Extinction rate of a population with infection, one-way infection, drift and pair reproduction

Each site of an infinite chain is empty (0) or holds a particle (1). Strings of adjacent sites change as follows:
1 → 0 at rate 1
10 → 11 and 01 → 11 at rate 2 each
10 → 11 at rate 0.5
01 → 10 at rate 2
110 → 111 and 011 → 111 at rate 1 each
Bound the gap α above the empty state: the supremum of the rates at which the mean particle number decays exponentially from every finite start.

Bounds are rounded outwards (lower ones down, upper ones up).

Let [w] count the occurrences of a pattern w, with * for any site, and let a prime denote the expected rate of change. Empty sites can be eliminated, as in [10] = [1] − [11]. Then
[1]′ = 3.5[1] − 2.5[11] − 2[111]
[11]′ = 4.5[1] − 6.5[11] + 6.5[1*1] − 6.5[111] + [1*11] + [11*1] − 2[1111]
[1*1]′ = 8.5[11] − 6[1*1] − 6.5[111] + 6.5[1**1] − 4[1*11] − 0.5[11*1] + [1**11] − [1*111] + [11**1] − [111*1]
[111]′ = 6.5[11] + 4.5[1*1] − 16[111] + 3.5[1*11] + 5[11*1] − 6.5[1111] + 2[11*11] − 2[11111]

Lower bounds. These equations need not close. It is enough to find a combination F, at least a multiple of the particle number, with F′ ≤ −γF in every finite configuration; then α ≥ γ.
- F = [1] has F′ = 3.5[1] − 2.5[11] − 2[111]. On the configurations 1, 11, 101, 111, 1001, 1011, 1101, 1111, −F′/F is −3.50, −2.25, −3.50, −1.17, −3.50, −2.67, −2.67, −0.63. In general −F′ + 3.5F = 2.5[11] + 2[111] ≥ 0, which does not show decay.
- F = 4[1] − 3[11] = [1] + 3[01] has F′ = 0.5[1] + 9.5[11] − 19.5[1*1] + 11.5[111] − 3[1*11] − 3[11*1] + 6[1111]. On the configurations 1, 11, 101, 111, 1001, 1011, 1101, 1111, −F′/F is −0.13, −2.10, 2.31, −2.08, −0.13, 1.28, 1.28, −2.07. In general −F′ + 2.1F = 1.9[010] + 25.5[101] + 0.1[111] + 3[0010] + 3[0100] ≥ 0, which does not show decay.
- F = 15[1] − 13[11] − 9[1*1] + 9[111] = 2[1] + 4[01] + 9[001] has F′ = −6[1] + 29[11] + 10[1*1] − 31[111] − 58.5[1**1] + 54.5[1*11] + 36.5[11*1] − 32.5[1111] − 9[1**11] + 9[1*111] − 9[11**1] + 18[11*11] + 9[111*1] − 18[11111]. On the configurations 1, 11, 101, 111, 1001, 1011, 1101, 1111, −F′/F is 0.40, −1.00, 0.10, −1.00, 2.35, −0.74, 0.04, −1.00. In general −F′ + F = 2[101] + 8[0100] + 71.5[1001] + 5[1101] + 4[00010] + 9[01000] + 5[10011] ≥ 0, which does not show decay.

Upper bounds. Ending the process once its particles span more than 3 sites only speeds the decay. The shapes 1, 11, 101, 111 then have the generator G = [[−5.5,4.5,0,0], [2,−10.5,2,6.5], [2,2,−15,4.5], [0,2,1,−11.5]]. The vector f = (32, 16, 10, 5) has −Gf = (104, 51.5, 31.5, 15.5) ≤ 3.25f, so α ≤ 3.25. Widths 2, 4, 6, 9, 12 with f optimized give 4.10, 2.69, 2.07, 1.63, 1.41 (the last in 4 s).

An F with F′ ≥ −γF likewise gives α ≤ γ. Linear programs over the patterns up to each length, verified in integers, give:
length | α ≥ | α ≤ | seconds
1 | fails (≈ −3.5) | 1.00 | 0.2
2 | fails (≈ −2.1) | 0.442 | 0.2
3 | fails (≈ −0.97) | 0.153 | 0.2
4 | fails (≈ −0.56) | 0.0649 | 0.3
5 | fails (≈ −0.35) | 0.0304 | 0.3
6 | fails (≈ −0.23) | 0.0151 | 0.7
8 | fails (≈ −0.12) | 0.00409 | 11

So α ≤ 0.00409, and none of these lower bounds is positive.